Frustrating spins 5/2 on a singly bridged pair of triangles

All 6 sites have spin s = 5/2. H = Σ J Sᵢ·Sⱼ over 7 bonds:
J = 1 on 1–2, 2–3, 3–4, 4–5, 4–6
J = x on 1–3, 5–6
As x rises from 0, bound the first point x* at which the ground state's total spin changes.

Bounds are rounded outwards (lower ones down, upper ones up), and the intercepts and slopes of the states' lines are rounded up. Percentages come from the printed bounds.

Write H = A + xB. For x ≤ 0, Lieb–Mattis applies to the sublattices {1,3,5,6} and {2,4}, of spins 4×5/2 = 10 and 2×5/2 = 5, so S = 5. Let E be the lowest energy with S = 5, and F that of the other 15 sectors. Certified diagonalization (0.4 s) gives, at x = 0:
S | multiplets | energy ≥ | slope ⟨B⟩ ≤
1 | 315 | −29.232 | 9.495
2 | 475 | −31.292 | 9.183
3 | 575 | −32.982 | 9.864
4 | 609 | −34.450 | 11.009
5 | 581 | −35.782 | 12.323
6 | 505 | −32.558 | 12.304
7 | 405 | −28.552 | 12.275
8 | 300 | −23.780 | 12.216
The 8 sectors left out have energy ≥ −26.754.

Split B into solvable pieces:
  S₁·S₃ ≥ −(5/2)×(5/2 + 1) = −8.75
  S₅·S₆ ≥ −(5/2)×(5/2 + 1) = −8.75
So B ≥ −8.75 − 8.75 = −17.5. By Weyl, F ≥ −34.45 − 17.5x while E's state at x = 0 gives E ≤ −35.781 + 12.323x, so x* ≥ 1.331/29.823 ≥ 0.0446.

E and F are concave, so they lie above their chords and below their states' lines ⟨A⟩ + x⟨B⟩. The spin holds while one of E's lines is under F's chords, and has changed once one of F's lines is under E's chords. A coarse scan first finds the spin changed at x = 0.5, so start there.
x = 0.5: E ≥ −29.653 with line −35.734 + 12.165x, and F ≥ −29.672 (S = 4) with line −33.21 + 7.078x.
  −35.734 + 12.165x minus F's chord is −1.284 at 0 and 0.0205 at 0.5, so x* ≥ 0.5×1.284/1.3045 ≥ 0.4921.
  −33.21 + 7.078x minus E's chord is 2.572 at 0 and −0.018 at 0.5, so x* ≤ 0.5×2.572/2.59 ≤ 0.4966.
x = 0.495: E ≥ −29.7138 with line −35.7362 + 12.1667x, and F ≥ −29.7072 (S = 4) with line −33.2122 + 7.0809x.
  [0, 0.495] is safe: at worst, at 0.495, −29.713 < −29.708.
  −35.7362 + 12.1667x minus F's chord is −0.0064835 at 0.495 and 0.01915 at 0.5, so x* ≥ 0.495 + 0.005×0.0064835/0.0256335 ≥ 0.4962.
  −33.2122 + 7.0809x minus E's chord is 0.0066455 at 0.495 and −0.01875 at 0.5, so x* ≤ 0.495 + 0.005×0.0066455/0.0253955 ≤ 0.4964.

So 0.4962 ≤ x* ≤ 0.4964. The width is 0.040% of the lower end, and Weyl's bound reached 9.0% of that end. To first order in x, S = 4 would cross at (−34.45 + 35.782)/(12.323 − 11.009) ≈ 1.01. Classical spins start to cant near 0.500. Further diagonalization finds a ground state with S = 4 at x = 0.498 and 0.5; S = 0 at x = 1; S = 1 at x = 1.5; S = 2 at x = 2 and 3; S = 3 at x = 5; S = 2 at x = 10.